Power iteration with two-sided bounds for Rydberg atoms with blockade on a graph of five sites and seven bonds

The bonds ⟨ij⟩ are 1–2, 1–3, 1–4, 2–3, 2–4, 3–4, 4–5. Each atom is 0 or 1 (excited, at energy δ), and bonded atoms are never both excited. Each allowed flip has amplitude −g. Enclose the lowest eigenvalue E₀ for
  (a) g = 1; δ = −1
  (b) g = 1; δ = 4
  (c) g = 3; δ = 2
  (d) g = 2; δ = 1

Bounds are rounded outwards (lower ones down, upper ones up). Percentages come from the rounded numbers as printed.

(a) No off-diagonal element is positive, so by Perron–Frobenius some ground state is nonnegative and has every symmetry. Up to the site permutations (1 2 3) and (1 2), the amplitudes (with their weights) are ψ₁ on 00000 (1), ψ₂ on 10000 (3), ψ₃ on 00010 (1), ψ₄ on 00001 (1), ψ₅ on 10001 (3). The weight w counts the configurations that share an amplitude. H is symmetric for the squared norm Σ wψ², and ⟨H⟩ = Σ wψ(Hψ)/Σ wψ². On the amplitudes, H acts as
  (Hψ)₁ = −3ψ₂ − ψ₃ − ψ₄
  (Hψ)₂ = −ψ₁ − ψ₂ − ψ₅
  (Hψ)₃ = −ψ₁ − ψ₃
  (Hψ)₄ = −ψ₁ − ψ₄ − 3ψ₅
  (Hψ)₅ = −ψ₂ − ψ₄ − 2ψ₅

For any positive ψ, E₀ lies between the least and the greatest ratio Hψ/ψ (Collatz–Wielandt), taken entry by entry. A well-chosen constant minus H amplifies the ground state. Apply 1 − H repeatedly, removing common factors. Each row gives valid bounds, rounded outwards, with the first entry that sets each, and the best are kept:
ψ | Hψ | least ratio | greatest ratio
(1, 1, 1, 1, 1) | (−5, −3, −2, −5, −4) | −5.0000 (ψ₁) | −2.0000 (ψ₃)
(6, 4, 3, 6, 5) | (−21, −15, −9, −27, −20) | −4.5000 (ψ₄) | −3.0000 (ψ₃)
(27, 19, 12, 33, 25) | (−102, −71, −39, −135, −102) | −4.0910 (ψ₄) | −3.2500 (ψ₃)
(129, 90, 51, 168, 127) | (−489, −346, −180, −678, −512) | −4.0358 (ψ₄) | −3.5294 (ψ₃)
(618, 436, 231, 846, 639) | (−2385, −1693, −849, −3381, −2560) | −4.0063 (ψ₅) | −3.6753 (ψ₃)
The last ψ has ⟨H⟩ = −11652339/2946252 ≤ −3.9549.

Hence −4.0063 ≤ E₀ ≤ −3.9549, a gap of 2.6% of the trial energy's depth below the best unsymmetrized configuration (at −2). Numerically (uncertified) E₀ ≈ −3.9576, so the lower bound has 95% of the slack.

(b) Now
  (Hψ)₁ = −3ψ₂ − ψ₃ − ψ₄
  (Hψ)₂ = −ψ₁ + 4ψ₂ − ψ₅
  (Hψ)₃ = −ψ₁ + 4ψ₃
  (Hψ)₄ = −ψ₁ + 4ψ₄ − 3ψ₅
  (Hψ)₅ = −ψ₂ − ψ₄ + 8ψ₅

Apply 7 − H repeatedly:
ψ | Hψ | least ratio | greatest ratio
(1, 1, 1, 1, 1) | (−5, 2, 3, 0, 6) | −5.0000 (ψ₁) | 6.0000 (ψ₅)
(12, 5, 4, 7, 1) | (−26, 7, 4, 13, −4) | −4.0000 (ψ₅) | 1.8572 (ψ₄)
(110, 28, 24, 36, 11) | (−144, −9, −14, 1, 24) | −1.3091 (ψ₁) | 2.1819 (ψ₅)
(914, 205, 182, 251, 53) | (−1048, −147, −186, −69, −32) | −1.1467 (ψ₁) | −0.2749 (ψ₄)
The last ψ has ⟨H⟩ = −1104536/1066023 ≤ −1.0361.

Hence −1.1467 ≤ E₀ ≤ −1.0361, a gap of 11% of the trial energy's depth below the best unsymmetrized configuration (at 0). Numerically E₀ ≈ −1.0476, so the lower bound has 90% of the slack.

(c) Now
  (Hψ)₁ = −9ψ₂ − 3ψ₃ − 3ψ₄
  (Hψ)₂ = −3ψ₁ + 2ψ₂ − 3ψ₅
  (Hψ)₃ = −3ψ₁ + 2ψ₃
  (Hψ)₄ = −3ψ₁ + 2ψ₄ − 9ψ₅
  (Hψ)₅ = −3ψ₂ − 3ψ₄ + 4ψ₅

Apply 4 − H repeatedly:
ψ | Hψ | least ratio | greatest ratio
(1, 1, 1, 1, 1) | (−15, −4, −1, −10, −2) | −15.0000 (ψ₁) | −1.0000 (ψ₃)
(19, 8, 5, 14, 6) | (−129, −59, −47, −83, −42) | −9.4000 (ψ₃) | −5.9285 (ψ₄)
(205, 91, 67, 139, 66) | (−1437, −631, −481, −931, −426) | −7.1792 (ψ₃) | −6.4545 (ψ₅)
The last ψ has ⟨H⟩ = −712832/103746 ≤ −6.8709.

Hence −7.1792 ≤ E₀ ≤ −6.8709, a gap of 4.5% of the trial energy's depth below the best unsymmetrized configuration (at 0). Numerically E₀ ≈ −6.8772, so the lower bound has 98% of the slack.

(d) Now
  (Hψ)₁ = −6ψ₂ − 2ψ₃ − 2ψ₄
  (Hψ)₂ = −2ψ₁ + ψ₂ − 2ψ₅
  (Hψ)₃ = −2ψ₁ + ψ₃
  (Hψ)₄ = −2ψ₁ + ψ₄ − 6ψ₅
  (Hψ)₅ = −2ψ₂ − 2ψ₄ + 2ψ₅

Apply 3 − H repeatedly:
ψ | Hψ | least ratio | greatest ratio
(1, 1, 1, 1, 1) | (−10, −3, −1, −7, −2) | −10.0000 (ψ₁) | −1.0000 (ψ₃)
(13, 6, 4, 10, 5) | (−64, −30, −22, −46, −22) | −5.5000 (ψ₃) | −4.4000 (ψ₅)
(103, 48, 34, 76, 37) | (−508, −232, −172, −352, −174) | −5.0589 (ψ₃) | −4.6315 (ψ₄)
(817, 376, 274, 580, 285) | (−3964, −1828, −1360, −2764, −1342) | −4.9636 (ψ₃) | −4.7087 (ψ₅)
The last ψ has ⟨H⟩ = −8423742/1746768 ≤ −4.8224.

Hence −4.9636 ≤ E₀ ≤ −4.8224, a gap of 2.9% of the trial energy's depth below the best unsymmetrized configuration (at 0). Numerically E₀ ≈ −4.8234, so the lower bound has over 99% of the slack.